Deep tunnelling of CD₃ in 3-methoxypyrrole

The CD₃ group of 3-methoxypyrrole (SMILES COc1cc[nH]c1), with the dihedral C(also bonded to H and N)–C–O–C near 170°, turns about its C–O bond. In cm⁻¹, on 2π-periodic functions,

H = −2.77 d²/dφ² + V, V = 1101(1 − cos 3φ)/2 − 209(1 − cos 6φ)/2.

V was fitted to MP2/def2-TZVP energies along a relaxed scan, and F = 2.77 comes from the reduced moment of inertia; the rounded numbers define H.

The ground state, of energy E₀, has period 2π/3. The lowest level whose state gains a phase exp(2πi/3) over that angle lies higher by δ. Bound δ without subtracting two energies. All claims are about this model, not about experiment.

Bounds on E₀, δ and the integrals M and R are rounded outwards (lower ones down, upper ones up), but the tabulated q± and ψ± to the nearest. Ratios, percentages and bounds on δ come from the printed numbers.

Put θ = 3φ, let ψ be the ground state, and write M = ∫ψ² dθ and R = ∫ψ⁻² dθ over one period. Write the other state as fψ, with f(θ + 2π) = exp(2πi/3)f(θ). Then δ = min 24.93∫ψ²|f′|²/∫ψ²|f|². Over any period f changes by √3|f|, so by Cauchy–Schwarz 3|f|² ≤ R∫ψ²|f′|², and δ ≥ 74.79/(MR). Since 4·209 < 1101, V rises all the way from θ = 0 to π, and ψ falls. Now try f = 1 + (exp(2πi/3) − 1)t, with t(θ) = R⁻¹∫₀^θ ψ⁻². It has |f|² = 1 − 3t(1 − t), and ψ²t ≤ θ/R up to π, so ∫ψ²|f|² ≥ M − 3π²/R and δ ≤ 74.79/(MR − 3π²).

A rough E₀ is enough. With c = cos θ, exp(1.8c) has local energy 260.7268 − 505.626c + 289.7732c² ≥ 40.1, which is Barta's lower bound. The state cos^8(θ/2) has ⟨c⟩ = 8/9 and energy 24.93·8²/60 + 1101/18 − 209·17/(9·10) ≈ 26.59 + 61.17 − 39.48. So 40.1 ≤ E₀ ≤ 48.3.

Start at the barrier top with ψ = 1, ψ′ = 0, and follow ψ″ = qψ, q = (V − E₀)/24.93, into the well. By Sturm's comparison a larger q makes ψ larger. On 4 steps of 45°, use q₊ = (max V − 40.1)/24.93 or q₋ = (min V − 48.3)/24.93, with values of ψ± at each step's end:

θ | V | q₋ | q₊ | ψ₋ | ψ₊
180° to 135° | 1101.0 to 835.3 | 31.57 | 42.56 | 41.3 | 84.0
135° to 90° | 835.3 to 341.5 | 11.76 | 31.90 | 803 | 7640
90° to 45° | 341.5 to 56.7 | 0.3385 | 12.09 | 3130 | 154000
45° to 0° | 56.7 to 0.0 | −1.937 | 0.6674 | held | 636000

The first entries are cosh(5.618π/4) and cosh(6.523π/4). ψ₋ is held constant from the step on which it would turn down, since the true ψ keeps rising. Integrating exactly, M ≤ 2∫ψ₊² ≤ 2.66×10¹¹ and R ≤ 2∫ψ₋⁻² ≤ 0.356, which already proves δ ≥ 7.89×10⁻¹⁰ cm⁻¹. The table refines the steps, and its starred rows use 48.272 ≤ E₀ ≤ 48.275, from 11 plane waves and a Schur complement.

steps | M | R | δ | upper/lower | time
4 | [2.21×10⁷, 2.66×10¹¹] | [0.306, 0.356] | [7.89×10⁻¹⁰, 1.11×10⁻⁵] | 14000 | 1 ms
20 | [1.25×10⁹, 9.75×10⁹] | [0.3069, 0.3105] | [2.47×10⁻⁸, 1.95×10⁻⁷] | 7.9 | 2 ms
100 | [2.59×10⁹, 4.82×10⁹] | [0.3072, 0.3089] | [5.02×10⁻⁸, 9.40×10⁻⁸] | 1.87 | 7 ms
500 | [2.99×10⁹, 4.19×10⁹] | [0.3073, 0.3087] | [5.78×10⁻⁸, 8.14×10⁻⁸] | 1.41 | 40 ms
2500 | [3.08×10⁹, 4.07×10⁹] | [0.3074, 0.3087] | [5.95×10⁻⁸, 7.90×10⁻⁸] | 1.33 | 200 ms
2500* | [3.083×10⁹, 3.129×10⁹] | [0.308619, 0.308634] | [7.74×10⁻⁸, 7.87×10⁻⁸] | 1.017 | 200 ms
20000* | [3.1025×10⁹, 3.1085×10⁹] | [0.3086252, 0.3086275] | [7.795×10⁻⁸, 7.811×10⁻⁸] | 1.0021 | 1.5 s

At 2500 steps the rough E₀ accounts for 94% of ln(upper/lower). In the end E₀ is known to 0.003 cm⁻¹ and δ to 1.6×10⁻¹⁰, or 0.21% of itself; subtraction would need both levels to 12 digits (uncertified, it gives 7.8032×10⁻⁸). Half a tunnelling period of the CD₃ group in 3-methoxypyrrole is about 0.00021 s. Mathieu's deep-well formula 149.58·√(2/π)·s^(3/4)·exp(−4√s), with s = 1101/24.93 ≈ 44.1637 and the term −209(1 − cos 6φ)/2 ignored, gives 5.84×10⁻⁹, or 0.0749 times the lower bound.

Gaps and ratios use the printed bounds unless stated. Intermediate decimals and uncertified values are each rounded from full precision. The final bounds are the row with 20000 steps, and the worked staircase is the first row.